Lower bounds from smaller clusters, for t d p̄ K⁻ μ⁻

Five point charges move in continuous three-dimensional space, with H = Σ pᵢ²/2mᵢ + Σᵢ<ⱼ qᵢqⱼ/rᵢⱼ and ħ = 1. Particles 1 to 5 are t, d, p̄, K⁻, μ⁻, with charges +1, +1, −1, −1, −1 and masses 26.58, 17.75, 8.88, 4.672, 1 in muon masses, so that energies are in muonic hartree. Only Coulomb forces act, and nothing decays. E is the bottom of the spectrum, at zero total momentum. Labels such as 13 name groups of particles. Bound E by splitting H.

Bounds are rounded outwards (lower ones down, upper ones up). Gaps, and percentages of them, come from the printed numbers.

If H is split into pieces, E is at least the sum of their ground energies. An attraction −g/r with kinetic energy νk²/2, where the momentum k is conjugate to the separation, has the ground energy −g²/(2ν). An isolated pair has ν = 1/mᵢ + 1/mⱼ:
attracting pairs | g | ν | energy alone
13 | 1 | 1/26.58 + 1/8.88 | −3.328
14 | 1 | 1/26.58 + 1/4.672 | −1.987
15 | 1 | 1/26.58 + 1 | −0.4819
23 | 1 | 1/17.75 + 1/8.88 | −2.959
24 | 1 | 1/17.75 + 1/4.672 | −1.849
25 | 1 | 1/17.75 + 1 | −0.4733

Drop the repulsions (12, 34, 35, 45) and divide each particle's kinetic energy equally among its attractions. Rounded down, the pairs get ν₁₃ = 0.06884; ν₁₄ = 0.1195; ν₁₅ = 0.5125; ν₂₃ = 0.07508; ν₂₄ = 0.1257; ν₂₅ = 0.5187, so E ≥ −½[1/0.06884 + 1/0.1195 + 1/0.5125 + 1/0.07508 + 1/0.1257 + 1/0.5187] ≥ −24.025. Better, particle 1 gives all to 13; 2 gives all to 23; 3 gives 0.58 to 13 and 0.42 to 23; 4 gives 0.5 to 14 and 0.5 to 24; 5 gives 0.5 to 15 and 0.5 to 25. Then ν₁₃ = 0.1029; ν₁₄ = ν₂₄ = 0.1070; ν₁₅ = ν₂₅ = 0.5; ν₂₃ = 0.1036, and E ≥ −½[1/0.1029 + 2 × 1/0.1070 + 2 × 1/0.5 + 1/0.1036] ≥ −21.032.

At zero total momentum p₁ can be eliminated, and any combination Σcₙpₙ with cⱼ − cᵢ = 1 (and c₁ = 0) is conjugate to the separation of i and j. A semidefinite program picks
k₁₃ = 0.479p₂ + p₃ + 0.288p₄ + 0.31p₅, ν₁₃ = 0.1182
k₁₄ = 0.273p₂ + 0.157p₃ + p₄ + 0.179p₅, ν₁₄ = 0.1597
k₁₅ = 0.025p₂ + 0.016p₃ + 0.017p₄ + p₅, ν₁₅ = 0.523
k₂₃ = −0.546p₂ + 0.454p₃ − 0.184p₄ − 0.155p₅, ν₂₃ = 0.1266
k₂₄ = −0.314p₂ − 0.099p₃ + 0.686p₄ − 0.084p₅, ν₂₄ = 0.1644
k₂₅ = −0.031p₂ − 0.009p₃ − 0.009p₄ + 0.969p₅, ν₂₅ = 0.525
To three decimals, Σνk² is 0.094p₂² + 0.15p₃² + 0.251p₄² + 1.037p₅² + 0.075p₂·p₃ + 0.075p₂·p₄ + 0.075p₂·p₅ + 0.075p₃·p₄ + 0.075p₃·p₅ + 0.075p₄·p₅, and twice the kinetic energy is 0.094p₂² + 0.15p₃² + 0.252p₄² + 1.038p₅² + 0.075p₂·p₃ + 0.075p₂·p₄ + 0.075p₂·p₅ + 0.075p₃·p₄ + 0.075p₃·p₅ + 0.075p₄·p₅. Unrounded, the latter minus the former is positive semidefinite. So E ≥ −½[1/0.1182 + 1/0.1597 + 1/0.523 + 1/0.1266 + 1/0.1644 + 1/0.525] ≥ −16.261.

A triple can also keep part of a repulsion. Each takes a positive part of the kinetic form, which fixes its three ν (rounded here, with their shares of the isolated values; the rest of each is spent in triples that lack that pair). Its energy is at least inf (hφ)/φ for its Hamiltonian h and any φ > 0 (Barta). Here log φ is a polynomial of 255 terms in compactified distances, and Bernstein expansions verify the infimum. With optimized shares:
134: potential −0.37/r₁₃ − 0.5/r₁₄ + 0.51/r₃₄, with ν₁₃ = 0.05041 (34%), ν₁₄ = 0.09206 (37%), ν₃₄ = 0.02371 (7.3%). Its pair 14 alone would have −1.358, and the triple is above −1.3718.
135: potential −0.13/r₁₃ − 0.53/r₁₅ + 0.55/r₃₅, with ν₁₃ = 0.01788 (12%), ν₁₅ = 0.29720 (29%), ν₃₅ = 0.17468 (16%). Its pair 13 alone would have −0.4726, and the triple is above −0.4881.
145: potential −0.18/r₁₄ − 0.47/r₁₅ + 0.45/r₄₅, with ν₁₄ = 0.03765 (15%), ν₁₅ = 0.25670 (25%), ν₄₅ = 0.21901 (18%). Its pair 15 alone would have −0.4303, and the triple is above −0.4353.
234: potential −0.35/r₂₃ − 0.46/r₂₄ + 0.49/r₃₄, with ν₂₃ = 0.05381 (32%), ν₂₄ = 0.09295 (34%), ν₃₄ = 0.00898 (2.7%). Its pair 24 alone would have −1.138, and the triple is above −1.1496.
235: potential −0.11/r₂₃ − 0.43/r₂₅ + 0.45/r₃₅, with ν₂₃ = 0.01643 (9.7%), ν₂₅ = 0.25104 (24%), ν₃₅ = 0.13903 (12%). Its pair 23 alone would have −0.3682, and the triple is above −0.3808.
245: potential −0.21/r₂₄ − 0.57/r₂₅ + 0.55/r₄₅, with ν₂₄ = 0.04393 (16%), ν₂₅ = 0.32334 (31%), ν₄₅ = 0.20856 (17%). Its pair 25 alone would have −0.5024, and the triple is above −0.5081.
123: potential −0.5/r₁₃ − 0.54/r₂₃ + 0.62/r₁₂, with ν₁₃ = 0.07614 (51%), ν₂₃ = 0.08881 (53%), ν₁₂ = 0.00340 (3.6%). Its pair 23 alone would have −1.642, and the triple is above −1.6532.
124: potential −0.32/r₁₄ − 0.33/r₂₄ + 0.38/r₁₂, with ν₁₄ = 0.08152 (32%), ν₂₄ = 0.08450 (31%), ν₁₂ = 0.00003 (0.032%). Its pair 24 alone would have −0.6444, and the triple is above −0.6719.
No attraction goes to 125. So E ≥ −1.3718 − 0.4881 − 0.4353 − 1.1496 − 0.3808 − 0.5081 − 1.6532 − 0.6719 ≥ −6.659.

From above, 300 correlated Gaussians give E ≤ −5.312, in ball arithmetic. Relative to that energy:
pieces | E ≥ | gap | seconds
pairs, equal shares | −24.025 | 352% | –
pairs, tuned shares | −21.032 | 296% | –
pairs, mixed momenta | −16.261 | 206% | 0.08
triples | −6.659 | 25% | 240
Thus −6.659 ≤ E ≤ −5.312, from the row for triples. Triples close 88% of the gap that pairs leave.

The rest is uncertified. The triples' own trial energies add up to −6.574, so up to about 6.3% of their gap comes from bounding them, and the rest from the splitting. With the repulsions dropped, the best triples would give about −15.6. In the Gaussian state the repulsion is 2.44 (12), 2.18 (34), 0.0112 (35) and 0.0112 (45), or 42% of the pairs' gap of 10.949. Each triple's mean in that state exceeds its bound. The last column is the loss, relative to |E|, of the best splitting without that triple and its copies.
triple | mean | excess, over all copies | loss without it
134 | −1.1216 | 0.2502 | 17%
135 | −0.4023 | 0.0858 | 3.7%
145 | −0.2966 | 0.1387 | 3.0%
234 | −0.8590 | 0.2906 | 15%
235 | −0.2591 | 0.1217 | 2.6%
245 | −0.4006 | 0.1075 | 4.0%
123 | −1.5268 | 0.1264 | 35%
124 | −0.4464 | 0.2255 | 14%

The relaxations' optimal ⟨1/r⟩, beside the Gaussian state's:
pairs | coupling | pairs' optimum | triples' optimum | Gaussians
12 | +1 | dropped | 1.5 | 2.44
13 | −1 | 8.46 | 4.4 | 5.41
14 | −1 | 6.26 | 3.0 | 2.84
15 | −1 | 1.91 | 0.72 | 0.0112
23 | −1 | 7.90 | 3.7 | 3.72
24 | −1 | 6.08 | 2.8 | 3.27
25 | −1 | 1.90 | 0.74 | 0.0112
34 | +1 | dropped | 0.71 | 2.18
35 | +1 | dropped | not resolved | 0.0112
45 | +1 | dropped | not resolved | 0.0112